Resonant atoms and molecules on the fishbone chain at filling 2

Each site of the infinite fishbone chain (a backbone of A sites, each with two B sites hanging from it) holds any number of atoms a and molecules b, with n = n_a + 2n_b. An A site (1/3 of all) has 2 backbone bonds and 2 side bonds, and a B site has 1 side bond.
H = −Σ_backbone K_ij − 2 Σ_side K_ij + Σ u_i, with K_ij = a_i†a_j + ½b_i†b_j + h.c. and u = (5/2)n(n − 1) − (5/4)(b†a² + h.c.).
Bound e, the lowest energy per site at mean density ⟨n⟩ = 2.

Bounds and percentage ranges are rounded outwards (lower ends down, upper ends up), and the tail's coefficients down. Gaps and other percentages come from the printed numbers.

Anderson's bound writes H as a sum of overlapping cluster Hamiltonians h, each at least its lowest level. A chemical potential handles the density: replacing u by v = u − 4.7n shifts e by −9.4. Each h conserves N = Σ n, so small N can be diagonalized (levels at or near the minimum are rounded down, to certified floors). For the tail of large N, h is bounded by a sum of one-site floors, since ±K_ij ≤ n_i + n_j, and b†a² + h.c. ≤ 4n_b + ¼n_a(n_a − 1) gives u ≥ −(75/16)n + (35/16)n².
A backbone bond has h = −K₁₂ + (1/6)(v₁ + v₂). For N = 0…8 the lowest levels are 0, −1.783, −3.211, −4.265, −4.94, −5.231, −5.135, −4.649, −3.771, and none is below −2.499 from there to N = 11. For whole n the floor is (35/96)n² − 2.5646n ≥ 2n − 14.2626 on each end, so h ≥ 2N − 28.5252, which is at least −4.5252 from N = 12 on.
A side bond, from A to B, has h = −2K₁₂ + (1/3)v₁ + v₂. For N = 0…7 the lowest levels are 0, −5.674, −9.235, −11.535, −12.6313, −12.536, −11.257, −8.796, and none is below −5.150 from there to N = 10. For whole n the floor is (35/48)n² − 5.1292n ≥ 5n − 35.176 on A and 2.1875n² − 11.3875n ≥ 5n − 30.55 on B, so h ≥ 5N − 65.726, which is at least −10.726 from N = 11 on.
So e ≥ 9.4 + 1/3 × (−5.231) + 2/3 × (−12.6313) ≥ −0.765.

Trial states bound e from above. The best Gutzwiller product of one-site states that was found has probabilities P(0), P(1), … ≈ 0.021, 0.182, 0.392, 0.295, 0.094, 0.015, 0.001, <0.001, … with |⟨a⟩| = 1.41 and |⟨b⟩| = 0.20 on A, and 0.025, 0.292, 0.511, 0.157, 0.014, 0.001, <0.001, … with |⟨a⟩| = 1.14 and |⟨b⟩| = 0.18 on B. From its unrounded amplitudes, on-site energy 5.84 and hopping −5.708 give e ≤ 0.132. Products of clusters of 2 and 1 sites, holding 1/2 of the side bonds, give 0.041. Matrix-product states of bond dimension 2, 4 and 8 give −0.087, −0.138 and −0.142.

In the table, a cluster's bonds first have equal weights within a class, each with its share of its ends. Then each u, n and bond gets its own weight. The chemical potential is optimized for every entry. Sectors up to the listed N are certified one by one, on symmetric states, which hold the lowest level by Perron–Frobenius. Gaps from the reweighted bounds to −0.142 are relative to T = 5.83, the size of the hopping energy in the matrix-product state.
clusters | sites | N ≤ | states in the largest sector | e ≥ (equal) | e ≥ (reweighted) | gap | seconds
bonds | 2, 2 | 18 | 385 | −0.765 | −0.695 | 9.5% | 1
pairs of adjacent bonds of one class | 3, 3 | 19 | 3709 | −0.518 | −0.511 | 6.3% | 2

Once averaged over the lattice's symmetries, a state has the same ⟨n⟩, ⟨u⟩ and ⟨K⟩ throughout each class, and reweighting exploits that. The optimum of the equally weighted pairs of adjacent bonds of one class has these uncertified averages:
part | averages | its best share of the class's u or K
α: 1 A site of degree 2 | ⟨n⟩ = 2.33, ⟨u⟩ = 8.99 | 0.24
β: 2 A sites of degree 1 | ⟨n⟩ = 2.33, ⟨u⟩ = 8.68 | 0.17
2 backbone bonds α–β | ⟨K⟩ = 4.30 | 1.00
γ: 1 A site of degree 2 | ⟨n⟩ = 2.33, ⟨u⟩ = 8.40 | 0.59
δ: 2 B sites of degree 1 | ⟨n⟩ = 1.83, ⟨u⟩ = 4.02 | 1.00
2 side bonds γ–δ | ⟨K⟩ = 3.46 | 1.00
After reweighting, ⟨u⟩ = 8.54 on A sites, ⟨K⟩ = 4.19 on backbone bonds, ⟨u⟩ = 4.04 on B sites and ⟨K⟩ = 3.49 on side bonds. Leaving the weights of n or of u unoptimized gives −0.513 or −0.518. With all weights free, also making equivalent sites agree on every P(n) up to n = 5 gives −0.509. Thus −0.509 ≤ e ≤ −0.142, and the Gutzwiller bound is too high by 4.6% to 11% of T.

With the hopping scaled by s, using reweighted bonds:
s | e ≥ | Gutzwiller e ≤
1/4 | 2.944 | 3.231
1/2 | 2.040 | 2.611
3/4 | 0.772 | 1.484
5/4 | −2.283 | −1.351
3/2 | −3.947 | −2.922
2 | −7.379 | −6.242
As e is concave in s, the true hopping energy at s = 1 is at least (−7.379 + 0.142)/1 = −7.237 and at most (−0.142 − 2.04)/0.5 = −4.364.